Bounds on the magnetization curve of the spin-1/2 Heisenberg antiferromagnet on a four-coordinated cubic net, J = (1, 1/4)

Spins 1/2 sit on an infinite four-coordinated cubic net. Its 3D cell has twelve sites (A1 to A12), and A3(0,−1,0) is A3 shifted by (0,−1,0) cells. Each cell's 24 bonds form two symmetry classes:
class 1, J₁ = 1: A1–A2, A1–A3(0,−1,0), A2–A3, A4–A7, A4–A9(−1,0,0), A5–A8, A5–A10, A6–A11, A6–A12(0,0,1), A7–A9, A8–A10(−1,−1,−1), A11–A12 (making chains)
class 2, J₂ = 1/4: A1–A5, A1–A5(−1,0,−1), A2–A6, A2–A6(0,−1,−1), A3–A4, A3–A4(1,1,0), A7–A11, A7–A11(1,0,1), A8–A9, A8–A9(0,−1,−1), A10–A12(2,0,1), A10–A12(1,−1,1) (making chains)
H = Σ J Sᵢ·Sⱼ − h Σ Sᶻᵢ counts each bond once, with ħ = 1. Bound the ground-state energy per site e at every h ≥ 0, and the field h* at which all spins become polarized.

Decimal bounds and ranges are rounded outwards (lower ends down, upper ends up). Gaps and the trial energy's size come from the rounded bounds.

Let c₁, c₂ be the mean of ⟨S·S⟩ over each class, and m that of ⟨Sᶻ⟩. Then e = c₁ + (1/4)c₂ − hm. A piece with total spin T has Tᶻ ≤ T, so any rising line under its levels, plotted against T, is an operator inequality in Tᶻ. Averaged over the piece's symmetry copies, it holds for these means in any state. S₁, S₂, … are a piece's spins as listed, and a sum of spins shares its letter with its quantum number.

The bond A1–A2 has levels −3/4, 1/4 at T = 0, 1, so c₁ ≥ max[−3/4, 2m − 3/4].
The bond A1–A5 likewise gives c₂ ≥ max[−3/4, 2m − 3/4].
(a) On the three-arm star {A1, A2, A5, A3(0,−1,0)}, K = S₂+S₃+S₄ and T = S₁+K give S₁·K = (1/2)T(T+1) − (1/2)K(K+1) − 3/8. Its lowest level for each T is −3/4, −5/4, 3/4 at T = 0, 1, 2, and Tᶻ averages to 4m. So
  2c₁ + c₂ ≥ max[−5/4, 8m − 13/4].
(b) On the two-arm star {A1, A2, A3(0,−1,0)}, K = S₂+S₃ and T = S₁+K give S₁·K = (1/2)T(T+1) − (1/2)K(K+1) − 3/8. Its lowest level for each T is −1, 1/2 at T = 1/2, 3/2, and Tᶻ averages to 3m. So
  2c₁ ≥ max[−1, (9/2)m − 7/4].

Minimizing e under these, with c₁ ≤ 1/4, c₂ ≤ 1/4 and |m| ≤ 1/2, gives a broken line:
h | optimal c₁, c₂ | optimal m | e ≥
0 to 1 | −1/2, −1/4 | 1/8 | −9/16 − (1/8)h
1 to 5/2 | −5/12, −5/12 | 1/6 | −25/48 − (1/6)h
above 5/2 | 1/4, 1/4 | 1/2 | 5/16 − (1/2)h
As e is concave in h, and its slope is at least −1/2, only the corners need proof, each by a positive combination of the inequalities:
  h = 0: e = (1/4)(2c₁ + c₂) + (1/2)c₁ ≥ −5/16 − 1/4 = −9/16
  h = 1: e = (1/2)(c₁ − 2m) + (1/4)(2c₁ + c₂) ≥ −3/8 − 5/16 = −11/16
  h = 5/2: e = (c₁ − 2m) + (1/4)(c₂ − 2m) ≥ −3/4 − 3/16 = −15/16

Trial states give upper bounds. In the cone state the spins have azimuth 0° at A1, 180° at A2, 0° at A3, 180° at A4, 180° at A5, 0° at A6, 0° at A7, 0° at A8, 180° at A9, 0° at A10, 180° at A11, 0° at A12, advancing by 180°, 180° and 180° per cell along the axes, and one polar angle θ. So e ≤ −(5/16) sin²θ + (5/16) cos²θ − (1/2)h cos θ, which is least at cos θ = (2/5)h, up to 1.
State 1 has all spins up: c₁ = 1/4, c₂ = 1/4 and m = 1/2, so e ≤ 5/16 − (1/2)h.

The pieces are added one at a time below. Gaps are relative to 0.312, the size of the trial energy at h = 0. The last column is what the inequalities allow once e is at most the trial energy, before that is rounded.
h | e ≥ from bonds | with (a) | with (b) | e ≤ | gap | m over its saturated value
0 | −0.938 | −0.688 | −0.563 | −0.312 (cone) | 80% | ≤ 0.50
0.5 | −0.938 | −0.688 | −0.625 | −0.337 (cone) | 92% | ≤ 0.60
1 | −0.938 | −0.688 | −0.688 | −0.412 (cone) | 88% | ≤ 0.70
1.5 | −0.938 | −0.771 | −0.771 | −0.537 (cone) | 75% | ≤ 0.80
2 | −0.938 | −0.855 | −0.855 | −0.712 (cone) | 46% | 0.15 to 0.90

Above h = 5/2 the lower bound equals the polarized state's energy, so h* ≤ 5/2 = 2.5. The cone is lower than that state up to h = 5/2. So h* = 5/2 exactly.